Ising model on the square-kagome lattice, with J₁, J₂, J₃ and h

The infinite square-kagome lattice has sites (−1,−1), (1,−1), (−1,1), (1,1) of type A and (3,0), (0,3) of type B, repeated with periods (6,0) and (0,6), with metric R² = x² + y². Each site has a spin σ = ±1, and H = Σ J σᵢσⱼ − Σ h σᵢ, counting each pair once, with couplings labelled by symmetry class.

class | R² | example | pairs per site
1 | 4 | (−1,1) to (1,1), A–A | 2/3
2 | 5 | (1,1) to (3,0), A–B | 4/3
3 | 8 | (−1,−1) to (1,1), A–A | 1/3

Bound the ground-state energy per site, E₀, for (J₁, J₂, J₃, h) = (6, −6, 5, 1), (4, 4, 1, 1), (2, 1, 1, 2), (5, 4, 3, 14), (4, −1, 3, 6) and (−6, 1, 1, 1).

With spatial averages M = ⟨σ⟩ and C = ⟨σᵢσⱼ⟩, the energy per site is E = (2/3)J₁C₁ + (4/3)J₂C₂ + (1/3)J₃C₃ − (2/3)hM_A − (1/3)hM_B. An inequality that holds in every state of a small cluster can be averaged over all the cluster's symmetry images. That makes it a linear constraint on these moments in any configuration, periodic or not. Below, a, b, c, … are the values on a cluster's sites, in order, and brackets give the classes of their pairs. Each step adds a constraint that the last optimum violates, and minimizes E again. The steps were picked from a wider search, with the final certificate known.

For (6, −6, 5, 1), E = −(2/3)M_A − (1/3)M_B + 4C₁ − 8C₂ + (5/3)C₃. Term by term, E ≥ −44/3 at the moments (M_A, M_B, C₁, C₂, C₃) = (1, 1, −1, 1, −1).
On the pair a (−1,−1), b (1,1) [types AA; in class 3], L₁ = ⟨(1−a)(1−b)⟩ = 1 − 2M_A + C₃ ≥ 0. It was −2 at the last optimum; now linear programming gives E ≥ −14 at (0, 1, −1, 1, −1).
On (3,0), (1,1) [types BA; in class 2], L₂ = ⟨(1−a)(1+b)⟩ = 1 + M_A − M_B − C₂ ≥ 0. It was −1; now E ≥ −41/3 at (0, 0, −1, 1, −1).
On the triangle a (1,−1), b (3,0), c (1,1) [types ABA; ac in class 1; ab, bc in 2], ⟨(a−b+c)²⟩ = 3 + 2C₁ − 4C₂ ≥ 1, as the sum is odd, so L₃ = 1 + C₁ − 2C₂ ≥ 0. It was −2; now E ≥ −6 at (0, 1, −1, 0, −1).
On (1,−1), (−1,1), (1,1) [types AAA; ac, bc in 1; ab in 3], (a+b+c)² ≥ 1 gives L₄ = 1 + 2C₁ + C₃ ≥ 0. It was −2; now E ≥ −35/6 at (0, 1/2, 0, 1/2, −1).
The certificate is E + 35/6 = (1/2)L₁ + (1/3)L₂ + (23/6)L₃ + (1/12)L₄ + (13/12)(1 + C₃), in which no term is negative. From above, a search of periodic cells suggests σ = −1 only at (−1,1), (1,1), (0,3), (−1,5), (1,5), with periods (6,6), (6,−6) (12-site cell). Per cell 4 of 8, 4 of 16 and 4 of 4 pairs are antiparallel, which matches the optimum, so E₀ = −35/6.
Relative to the ordering energy (a uniformly random configuration’s energy minus this one’s), 35/6, the gap went 151%, 140%, 134%, 2.9%, 0, and dropping one constraint reopens it to 14% (L₁), 2.9% (L₂), 94% (L₃) or 2.9% (L₄). For general couplings the multipliers are h/2 on L₁, h/3 on L₂, (−4J₂ − h)/6 on L₃, (4J₁ + 4J₂ + h)/12 on L₄ and (4J₃ − 4J₁ − 4J₂ − 7h)/12 on (1 + C₃). Varying J₂ alone, the proof holds for −25/4 ≤ J₂ ≤ −11/4.

For (4, 4, 1, 1), E = −(2/3)M_A − (1/3)M_B + (8/3)C₁ + (16/3)C₂ + (1/3)C₃. With L₁ to L₄, E ≥ −26/3 at (1, 1, −1, −1, 1).
On the sites of L₂, L₅ = ⟨(1−a)(1−b)⟩ = 1 − M_A − M_B + C₂ ≥ 0. It was −2; now E ≥ −8 at (1, −1, −1, −1, 1).
On the sites of L₃, (a+b+c)² ≥ 1 gives L₆ = 1 + C₁ + 2C₂ ≥ 0. It was −2; now E ≥ −19/6 at (0, 1/2, 0, −1/2, −1).
The certificate is E + 19/6 = (1/6)L₁ + (1/12)L₄ + (1/3)L₅ + (5/2)L₆ + (1/12)(1 + C₃). Take σ = −1 only at (0,−3), (−1,1), (1,1), (−1,5), (1,5), with periods (6,6), (6,−6) (12-site cell). Per cell 4 of 8, 12 of 16 and 4 of 4 pairs are antiparallel, which matches the optimum, so E₀ = −19/6.
Relative to the ordering energy, 19/6, the gap went 174%, 153%, 0, and dropping one constraint reopens it to 11% (L₁), 5.3% (L₄), 5.3% (L₅) or 153% (L₆). As C₂ = −1/2 − (1/4)L₄ + (1/2)L₆ + (1/4)(1 + C₃), any configuration within ε of E₀ has −1/2 − 3ε ≤ C₂ ≤ −1/2 + 3ε.

For (2, 1, 1, 2), E = −(4/3)M_A − (2/3)M_B + (4/3)C₁ + (4/3)C₂ + (1/3)C₃. With L₁ to L₆, E ≥ −7/3 at (1, 0, −1, 0, 1).
On (−1,1), (1,1) [types AA; in class 1], L₇ = ⟨(1−a)(1−b)⟩ = 1 − 2M_A + C₁ ≥ 0. It was −2; now E ≥ −5/3 at (1/3, 1/3, −1/3, −1/3, −1/3).
The certificate is E + 5/3 = (1/3)L₄ + (2/3)L₅ + (1/3)L₆ + (1/3)L₇. Take σ = −1 only where x − y ≡ 1, 2 mod 3 (6-site cell). Per cell 4 of 4, 4 of 8 and 0 of 2 pairs are antiparallel, and the moments are (0, 1, −1, 0, 1), so E₀ = −5/3.
Relative to the ordering energy, 5/3, the gap went 40%, 0, and dropping one constraint reopens it to 40% (L₄), 27% (L₅), 40% (L₆) or 40% (L₇).

For (5, 4, 3, 14), E = −(28/3)M_A − (14/3)M_B + (10/3)C₁ + (16/3)C₂ + C₃. With L₁ to L₇, E ≥ −71/9 at (1/3, 1/3, −1/3, −1/3, −1/3).
On the square a (−1,−1), b (1,−1), c (−1,1), d (1,1) [types AAAA; ab, ac, bd, cd in 1; ad, bc in 3], ⟨(a+b+c+d−1)²⟩ = 5 − 8M_A + 8C₁ + 4C₃ ≥ 1, so L₈ = 1 − 2M_A + 2C₁ + C₃ ≥ 0. It was −2/3; now E ≥ −22/3 at (1/2, 0, 0, −1/2, 0).
The certificate is E + 22/3 = (1/6)L₁ + (14/3)L₅ + (1/3)L₆ + (4/3)L₇ + (5/6)L₈. Take σ = −1 only where x − y ≡ 2, 4, 9 mod 12 (12-site cell). Per cell 4 of 8, 12 of 16 and 2 of 4 pairs are antiparallel, which matches the optimum, so E₀ = −22/3.
Relative to the ordering energy, 22/3, the gap went 7.6%, 0, and dropping one constraint reopens it to 4.5% (L₁), 105% (L₅), 4.5% (L₆), 18% (L₇) or 7.6% (L₈). The simpler choice of σ = −1 only where x − y ≡ 1, 2 mod 3 (6-site cell) has moments (0, 1, −1, 0, 1), so the certificate's nonzero term is L₁ = 2, and it lies (1/6)·2 = 1/3 above the lower bound.

For (4, −1, 3, 6), E = −4M_A − 2M_B + (8/3)C₁ − (4/3)C₂ + C₃. With L₁ to L₈, E ≥ −14/3 at (1/2, 1, 0, 1/2, 0).
The certificate is E + 14/3 = (1/2)L₁ + (2/3)L₃ + L₇ + (1/2)L₈ + 2(1 − M_B). Take σ = −1 only where x + y ≡ 1 mod 3 (6-site cell). Per cell 2 of 4, 2 of 8 and 1 of 2 pairs are antiparallel, which matches the optimum, so E₀ = −14/3.
Relative to the ordering energy, 14/3, dropping one constraint reopens the gap to 21% (L₁) or 7.1% (L₈). Dropping just L₃ or L₇ costs nothing. For general couplings the multipliers are (J₃ + h − 2J₁ − 2J₂)/6 on L₁, −2J₂/3 on L₃, (h − J₃)/3 on L₇, (2J₁ + 2J₂ + J₃ − h)/6 on L₈ and h/3 on (1 − M_B). Varying h alone, the proof holds for 3 ≤ h ≤ 9. Below 3 the structure is beaten by σ = −1 only where x − y ≡ 1, 2 mod 3 (6-site cell), with moments (0, 1, −1, 0, 1). Above 9 it is beaten by σ = +1 everywhere, with moments (1, 1, 1, 1, 1).

For (−6, 1, 1, 1), E = −(2/3)M_A − (1/3)M_B − 4C₁ + (4/3)C₂ + (1/3)C₃. With L₁ to L₈, E ≥ −17/3 at (0, 0, 1, −1, −1).
On the sites of L₄, (a+b−c)² ≥ 1 gives L₉ = 1 − 2C₁ + C₃ ≥ 0. It was −2; now E ≥ −16/3 at (1, −1, 1, −1, 1).
The certificate is E + 16/3 = (1/6)L₁ + (1/3)L₅ + (1/6)L₉ + (11/3)(1 − C₁) + (1 + C₂). Take σ = +1 on type A and σ = −1 on type B. Per cell 0 of 4, 8 of 8 and 0 of 2 pairs are antiparallel, which matches the optimum, so E₀ = −16/3.
Relative to the ordering energy, 16/3, the gap went 6.3%, 0, and dropping one constraint reopens it to 13% (L₅) or 6.3% (L₉). Dropping just L₁ costs nothing. As M_A = 1 − (1/2)L₁ + (1/2)L₉ − (1 − C₁), and M_A ≤ 1 always, any configuration within ε of E₀ has 1 − 3ε ≤ M_A ≤ 1.

The searches whose results were kept took 0.2 s.